Cluster expansion of a lattice gas on the lattice of corner-sharing octahedra: how to share the energy among clusters

The infinite lattice of corner-sharing octahedra consists of the integer points (x, y, z) with exactly one odd coordinate, with metric R² = x² + y² + z². Each site has an occupation n = 0 or 1, and H = Σ V nᵢnⱼ + Σ W nᵢnⱼnₖ − Σ μ nᵢ, counting each pair once, with couplings labelled by symmetry class. W₁ acts on every image of the equilateral triangle (1,0,0), (0,1,0), (0,0,1) (8/3 per site). W₂ acts on every image of the right triangle (−1,0,0), (1,0,0), (0,1,0) (4 per site).

class | R² | example | pairs per site
1 | 2 | (1,0,0) to (0,1,0) | 4

Bound the ground-state energy per site, E₀, for (V₁, W₁, W₂, μ) = (3, 1, 1, 15), (5, 1, −1, 3) and (5, 2, −1, 18).

With spatial averages θ = ⟨n⟩, P = ⟨nᵢnⱼ⟩ and T = ⟨nᵢnⱼnₖ⟩, the energy per site is E = 4V₁P₁ + (8/3)W₁T₁ + 4W₂T₂ − μθ. If a cluster's energy ε averages to E over its symmetry images, then E₀ ≥ min ε. Equal shares divide each coefficient by the number of such terms in the cluster. Optimized shares, from a linear program, move weight between terms that are congruent under the lattice's symmetries. Consistent marginals also allow differences of congruent products that are not in H, which average to zero too. Every bound is checked exactly on all states. The clusters need not be nested, and a site's letter also stands for its value.

sites | cluster | terms in θ, P₁, T₁, T₂ | states up to symmetry
6 | a (0,0,−1), b (0,−1,0), c (−1,0,0), d (1,0,0), e (0,1,0), f (0,0,1) | 6, 12, 8, 12 | 10
9 | a (0,0,−1), b (2,0,−1), c (0,−1,0), d (2,−1,0), e (1,0,0), f (0,1,0), g (2,1,0), k (0,0,1), l (2,0,1) | 9, 16, 8, 12 | 68
11 | a (0,0,−1), b (2,0,−1), c (0,−1,0), d (2,−1,0), e (−1,0,0), f (1,0,0), g (3,0,0), k (0,1,0), l (2,1,0), m (0,0,1), o (2,0,1) | 11, 24, 16, 24 | 246
12 | a (0,0,−1), b (2,0,−1), c (0,−1,0), d (2,−1,0), e (−1,0,0), f (1,0,0), g (3,0,0), k (0,1,0), l (2,1,0), m (1,2,0), o (0,0,1), p (2,0,1) | 12, 26, 16, 24 | 1344

The 6-site cluster can be checked by hand. The table below lists its states up to symmetry, with their sums of the terms in θ, P₁, T₁, T₂, and their energies.
For (3, 1, 1, 15), equal shares for (θ, P₁, T₁, T₂) are (−5/2, 1, 1/3, 1/3), which gives ε₁ ≥ −31/6.
For (5, 1, −1, 3), equal shares are (−1/2, 5/3, 1/3, −1/3), which gives ε₂ ≥ −1.
For (5, 2, −1, 18), equal shares are (−3, 5/3, 2/3, −1/3), which gives ε₃ ≥ −20/3.

abcdef | sums of its terms | 6ε₁ | 6ε₂ | 3ε₃
000000 | 0, 0, 0, 0 | 0 | 0 | 0
000001 | 1, 0, 0, 0 | −15 | −3 | −9
000011 | 2, 1, 0, 0 | −24 | 4 | −13
000111 | 3, 3, 1, 0 | −25 | 23 | −10
001100 | 2, 0, 0, 0 | −30 | −6 | −18
001101 | 3, 2, 0, 1 | −31 | 9 | −18
001111 | 4, 5, 2, 2 | −22 | 38 | −9
011110 | 4, 4, 0, 4 | −28 | 20 | −20
011111 | 5, 8, 4, 6 | −7 | 61 | −3
111111 | 6, 12, 8, 12 | 22 | 94 | 10

For (3, 1, 1, 15), take particles only at (1,0,0), (0,1,0), (1,0,2), with periods (2,2,0), (2,0,2), (0,2,2) (6-site cell, space group Fmmm). Its moments (θ, P₁, T₁, T₂) are (1/2, 1/6, 0, 1/12), so E₀ ≤ −31/6. The table gives a lowest state of each cluster under equal shares, and its lower bounds. Gaps, in brackets, are relative to the ordering energy (a uniformly random configuration’s energy minus this one’s), −11/3 + 31/6 = 3/2. Consistent marginals gain nothing over optimized shares on these clusters. An entry “same” repeats the bound to its left.

sites | lowest state | equal | optimized
6 | 001101 | −31/6 | same
9 | 001101100 | −20/3 (100%) | −31/6
11 | 00110001111 | −193/33 (45%) | −31/6
12 | 110010100111 | −1025/156 (94%) | −31/6

So E₀ = −31/6. On 9 sites equal shares pick 001101100, which, averaged over the cluster's symmetries, gives ⟨e⟩ = 0 but ⟨a⟩ = 1/2, although these are congruent.

For (5, 1, −1, 3), take particles only where y ≡ 1 mod 2 (3-site cell, space group P4/mmm). Its moments are (1/3, 0, 0, 0), so E₀ ≤ −1. Gaps, in brackets, are relative to the ordering energy, 10/3 + 1 = 13/3. Consistent marginals gain nothing over optimized shares on these clusters.

sites | lowest state | equal | optimized
6 | 001100 | −1 | same
9 | 001101100 | −4/3 (7.7%) | −1
11 | 00110001100 | −12/11 (2.1%) | −1
12 | 110000000111 | −5/4 (5.8%) | −1

So E₀ = −1.

For (5, 2, −1, 18), take vacancies only where x ≡ 1 mod 2 (3-site cell, space group P4/mmm). Its moments are (2/3, 1/3, 0, 1/3), so E₀ ≤ −20/3. Gaps, in brackets, are relative to the ordering energy, −23/6 + 20/3 = 17/6. Consistent marginals gain nothing over optimized shares on these clusters.

sites | lowest state | equal | optimized
6 | 011110 | −20/3 | same
9 | 111101111 | −26/3 (71%) | −20/3
11 | 11110001111 | −256/33 (39%) | −20/3
12 | 110010100111 | −605/78 (38%) | −20/3

So E₀ = −20/3.

The linear programs for the two largest clusters took 0.1 s on 11 sites and 1 s on 12 sites.